Energy bounds for the spin-½ Heisenberg chain with bonds from the substitution A → AAB, B → ABB

An infinite chain has spins Sₙ of length ½ (ħ = 1). A bond of type A adds Sₙ·Sₙ₊₁ to H, and one of type B adds 0.5 Sₙ·Sₙ₊₁. The letters are those of the infinite word that A → AAB, B → ABB generates. Bound the ground-state energy per site, e.

Bounds are rounded outwards (lower ones down, upper ones up). Gaps come from the printed bounds.

The word begins AABAABABBAABAABABBAABABB. The letter counts transform by [[2, 1], [1, 2]], with leading eigenvalue 3, so A and B have frequencies 1/2 and 1/2. Counting longer words in the substituted ones gives theirs likewise. Share each term equally among the windows of three spins that hold it. H is the sum of the windows' operators, so e is at least the mean of their lowest levels.

bonds | frequency | operator | lowest level
AA | 1/6 | 0.5 S₁·S₂ + 0.5 S₂·S₃ | −0.5
AB | 1/3 | 0.5 S₁·S₂ + 0.25 S₂·S₃ | −(3 + 2√3)/16 ≈ −0.4040
BA | 1/3 | 0.25 S₁·S₂ + 0.5 S₂·S₃ | −(3 + 2√3)/16 ≈ −0.4040
BB | 1/6 | 0.25 S₁·S₂ + 0.25 S₂·S₃ | −0.25

So e ≥ −0.3944.

On four spins equal shares give −0.4124. Shares may depend on the word, if they still add up along the chain. These optimized and rounded ones do better:

bonds | frequency | operator | lowest level
AAB | 1/6 | 0.3 S₁·S₂ + 0.5 S₂·S₃ + 0.15 S₃·S₄ | −(19 + 2√91)/80 ≈ −0.4760
ABA | 1/6 | 0.2 S₁·S₂ + 0.2 S₂·S₃ + 0.2 S₃·S₄ | −(3 + 2√3)/20 ≈ −0.3232
ABB | 1/6 | 0.2 S₁·S₂ + 0.3 S₂·S₃ + 0.05 S₃·S₄ | −(11 + 2√31)/80 ≈ −0.2767
BAA | 1/6 | 0.15 S₁·S₂ + 0.5 S₂·S₃ + 0.3 S₃·S₄ | −(19 + 2√91)/80 ≈ −0.4760
BAB | 1/6 | 0.15 S₁·S₂ + 0.6 S₂·S₃ + 0.15 S₃·S₄ | −(9 + 6√3)/40 ≈ −0.4848
BBA | 1/6 | 0.05 S₁·S₂ + 0.3 S₂·S₃ + 0.2 S₃·S₄ | −(11 + 2√31)/80 ≈ −0.2767

So e ≥ −0.3856.

On five spins equal shares give −0.3778. These optimized and rounded ones do better:

bonds | frequency | operator | lowest level
AABA | 1/6 | 0.1 S₁·S₂ + 0.1 S₂·S₃ + 0.05 S₃·S₄ + 0.05 S₄·S₅ | −0.1452
ABAA | 1/18 | 0.15 S₁·S₂ + 0.25 S₂·S₃ + 0.5 S₃·S₄ + 0.35 S₄·S₅ | −0.5921
ABAB | 1/9 | 0.15 S₁·S₂ + 0.35 S₂·S₃ + 0.95 S₃·S₄ + 0.35 S₄·S₅ | −0.8909
ABBA | 1/6 | 0 | 0
BAAB | 1/6 | 0.1 S₁·S₂ + 0.35 S₂·S₃ + 0.4 S₃·S₄ + 0.1 S₄·S₅ | −0.4504
BABB | 1/6 | 0 | 0
BBAA | 1/9 | 0.15 S₁·S₂ + 0.4 S₂·S₃ + 0.55 S₃·S₄ + 0.35 S₄·S₅ | −0.6845
BBAB | 1/18 | 0.15 S₁·S₂ + 0.5 S₂·S₃ + S₃·S₄ + 0.35 S₄·S₅ | −0.9661

So e ≥ −0.3609.

From above, cut the chain into blocks in symmetrized ground states, so that cut bonds average to zero. For example, open blocks have ground energies −0.750 for A, −0.375 for B, −1.286 for AAB, −1.526 for ABA, −1.161 for ABB and −1.000 for BAB. Optimized cuts give e ≤ −0.291 for blocks of up to 2 spins, −0.326 for 4, −0.335 for 6, −0.337 for 8, −0.340 for 10, −0.341 for 12 and −0.3425 for 14. With up to six, the main blocks are ABBAA (33% of the spins), ABBAB (22%) and AABAA (22%). After 6 substitutions A and B become blocks of 729 and 729 spins that tile the chain with the frequencies of A and B. On them, matrix-product states of bond dimension 16 have energies of at most −252.28 and −252.08, so the mean energy over the mean length gives e ≤ −0.3459.

In the optimized lower bounds below, each window may pass to the next any operator on their common spins, which can beat the shares printed above. A gap is the distance to −0.3459, as a fraction of |e| ≈ 0.3459.

spins | words | equal shares | gap | optimized | gap | time
3 | 4 | −0.3944 | 14% | −0.3944 | 14% | 0.07 s
4 | 6 | −0.4124 | 19% | −0.385 | 11% | 0.2 s
5 | 8 | −0.3778 | 9.2% | −0.3602 | 4.1% | 0.3 s
6 | 10 | −0.385 | 11% | −0.3601 | 4.1% | 0.5 s
7 | 12 | −0.370 | 7.0% | −0.3528 | 2.0% | 2 s
8 | 14 | −0.373 | 7.8% | −0.3514 | 1.6% | 8 s

Hence −0.3514 ≤ e ≤ −0.3459. The lower bound comes from the optimized windows of eight spins in this table, by a separate certificate that is not printed.